An infinite staggered square bilayer of Tl, with a cell of 6.2 bohr and model ions

The sheet has two perpendicular axes of 6.2 bohr, and each cell holds Tl at (0, 0, 2.15), (1/2, 1/2, −2.15), given as two fractions of those axes and a height z in bohr. The atoms are clamped model ions, with Z = 3, r_c = 1.15 for Tl. They repel as point charges, and attract an electron by −Z[erf(2r/r_c + 2) + erf(2r/r_c − 2)]/2r. Electrons, N = 6 per cell, move in all of three-dimensional space with kinetic energy p²/2 and repulsion 1/r (atomic units). Bound the ground-state energy per cell, e, in the limit of large periodic supercells. Then do the same for a second geometry (buckled honeycomb sheet), with N = 6. That sheet has two axes of 8.9 bohr at 120°, and each cell holds Tl at ±(1/3, 2/3, 1.15), given as two fractions of those axes and a height z in bohr.

Bounds are rounded outwards (lower ones down, upper ones up). Gaps, percentages and bounds on energy differences come from the printed numbers.

From below. Replace the repulsion by erf(r/s)/r with s = 2.3, which is smaller and has a positive Fourier transform. Its energy then lies above its tangent at any reference charge (Onsager). Neutralize each ion by Gaussian clouds ∝ exp(−r²/w²), with the charges 3 (w = 2.3). The electrons become independent, and a cloud of charge q adds q erf(r/√(w² + s²))/r to its ion's potential, which makes it short-ranged:

r | 0.7 | 1 | 3 | 4 | 6
Tl | 0.45 | −0.059 | −0.19 | −0.062 | −0.0045

The constants per cell are −N/(s√π) = −1.472 for the electrons' self-energy, −2.549 for the clouds', and 0.342 from the leftover repulsions Σqq′ erfc(d/√(w² + w′² + s²))/d between sites at distance d. They come from these pairs, at unrounded d:

pair | d | number per cell | energy
Tl–Tl | 6.141 | 4 | 0.172
Tl–Tl | 6.200 | 4 | 0.161
Tl–Tl | 8.768 | 4 | 0.008
others | – | – | 0.001

Neumann walls can only lower the levels, so cut space at a centred slab of thickness 17. Outside it the potential exceeds −0.0031, so nothing there lies below the Fermi level, −0.0777. Each screened ion's potential is negative from the walls on, so adding its mirror images lowers the potential inside and makes it periodic. Those bands are certified with 839 cosine and plane waves, where a Schur complement for the others costs 0.00080, and on 169 k-points, where concavity in k costs 0.0091. With both allowances they sum to at least −1.242, and the occupied ones, with all but the farthest waves' part of that complement, are:

band | near k = 0 | sampled range | electrons | energy
1 | −0.383 | −0.383 to −0.142 | 2 | −0.600
2 | −0.246 | −0.260 to −0.141 | 2 | −0.411
3 | −0.095 | −0.145 to −0.061 | 1.75 | −0.195
4 | 0.010 | −0.130 to 0.016 | 0.25 | −0.025
The energies total −1.231. Concavity, the farthest waves and rounding take off another 0.011.

From above. Take Bloch orbitals that vanish on the walls (782 waves, periodic parts frozen around each of 49 k-points). Confining the electric field to the slab can only raise its energy (Thomson), which bounds the electrostatics by an Ewald sum over mirror images, whose cores only repel. The freezing damps exchange at separation r by no more than a factor 1 − (r/23)², and what lies beyond is negative and dropped.

trial state | kinetic | ions and Hartree ≤ | exchange ≤ | e ≤ | time
unpolarized | 1.213 | −3.854 | −1.098 | −3.73 | 11 s

The lower bound depends on the clouds as follows, each with its own s. The sums list the three constants in the order above, and gaps are relative to the trial state's exchange energy.

clouds | s | constants + bands | e ≥ | gap to −3.73, over 1.098 | time
points (w = 0) | 3 | −1.128 − 3.385 + 0.043 − 0.789 | −5.26 | 139% | 2 s
3 (w = 2.3) | 2.3 | −1.472 − 2.549 + 0.342 − 1.242 | −4.93 | 109% | 2 s

At fixed clouds, s trades two losses, measured here in the best trial state: the dropped repulsion erfc(r/s)/r, mirror images included, and the energy of the density's fluctuations about its mean.

s | dropped repulsion | fluctuations | constants + bands | e ≥
1 | 0.0824 | 2.36 | −3.385 − 2.984 + 0.122 − 0.199 | −6.45
1.6 | 0.223 | 1.18 | −2.116 − 2.802 + 0.190 − 0.488 | −5.22
2.3 | 0.493 | 0.644 | −1.472 − 2.549 + 0.342 − 1.242 | −4.93
2.9 | 0.820 | 0.427 | −1.167 − 2.330 + 0.550 − 2.130 | −5.08
3.4 | 1.16 | 0.320 | −0.996 − 2.158 + 0.787 − 3.007 | −5.38

The walls can also be moved in. The spreads are the electrons' uncertified rms z.

slab | potential outside ≥ | e ≥ (Neumann) | spread | e ≤ (Dirichlet) | spread
12 | −0.082 | −4.98 | 2.69 | −3.66 | 2.54
14 | −0.025 | −4.94 | 2.58 | −3.71 | 2.68
17 | −0.0031 | −4.93 | 2.54 | −3.73 | 2.75

So −4.93 ≤ e ≤ −3.73, a gap of 0.200 per electron. Per cell it is 109% of the trial exchange energy and 32% of the upper bound's size. Narrowing the slab to 12 costs 0.05 below and 0.07 above. At s = 2.3 the two losses make up 41.1% and 53.7% of the gap, and the band sum's allowances 0.8%, which leaves 4.4% for the rest.

The second sheet. With s = 2.5 and the clouds 3 (w = 2.3), the pair terms include 0.251 from 3 Tl–Tl at 5.630 and 0.013 from 6 Tl–Tl at 8.900. In a slab of 15, the floor outside is −0.0041 and the bands fill to −0.0856:

band | near k = 0 | sampled range | electrons | energy
1 | −0.339 | −0.339 to −0.271 | 2 | −0.606
2 | −0.150 | −0.249 to −0.150 | 2 | −0.414
3 | −0.048 | −0.137 to −0.048 | 1.86 | −0.198
4 | −0.048 | −0.088 to −0.048 | 0.14 | −0.012
The energies total −1.230. Concavity, the farthest waves and rounding take off another 0.008.

trial state | kinetic | ions and Hartree ≤ | exchange ≤ | e ≤ | time
unpolarized | 1.180 | −3.830 | −1.053 | −3.70 | 10 s

clouds | s | constants + bands | e ≥ | gap to −3.70, over 1.053 | time
points (w = 0) | 3.2 | −1.058 − 3.174 + 0.062 − 0.945 | −5.12 | 135% | 7 s
3 (w = 2.3) | 2.5 | −1.354 − 2.475 + 0.265 − 1.238 | −4.81 | 105% | 6 s

s | dropped repulsion | fluctuations | constants + bands | e ≥
1.1 | 0.0900 | 2.10 | −3.077 − 2.958 + 0.099 − 0.201 | −6.14
1.8 | 0.246 | 1.00 | −1.881 − 2.732 + 0.159 − 0.554 | −5.01
2.5 | 0.479 | 0.580 | −1.354 − 2.475 + 0.265 − 1.238 | −4.81
3.1 | 0.734 | 0.397 | −1.092 − 2.260 + 0.400 − 1.961 | −4.92
3.8 | 1.09 | 0.275 | −0.891 − 2.030 + 0.614 − 2.906 | −5.22

slab | potential outside ≥ | e ≥ (Neumann) | spread | e ≤ (Dirichlet) | spread
10 | −0.092 | −4.86 | 2.05 | −3.62 | 1.79
12 | −0.029 | −4.82 | 1.96 | −3.68 | 1.94
15 | −0.0041 | −4.81 | 1.90 | −3.70 | 2.02

So −4.81 ≤ e ≤ −3.70, a gap of 0.185 per electron. Per atom, the second energy minus the first lies between −0.54 and 0.62, though the upper bounds alone differ by 0.02.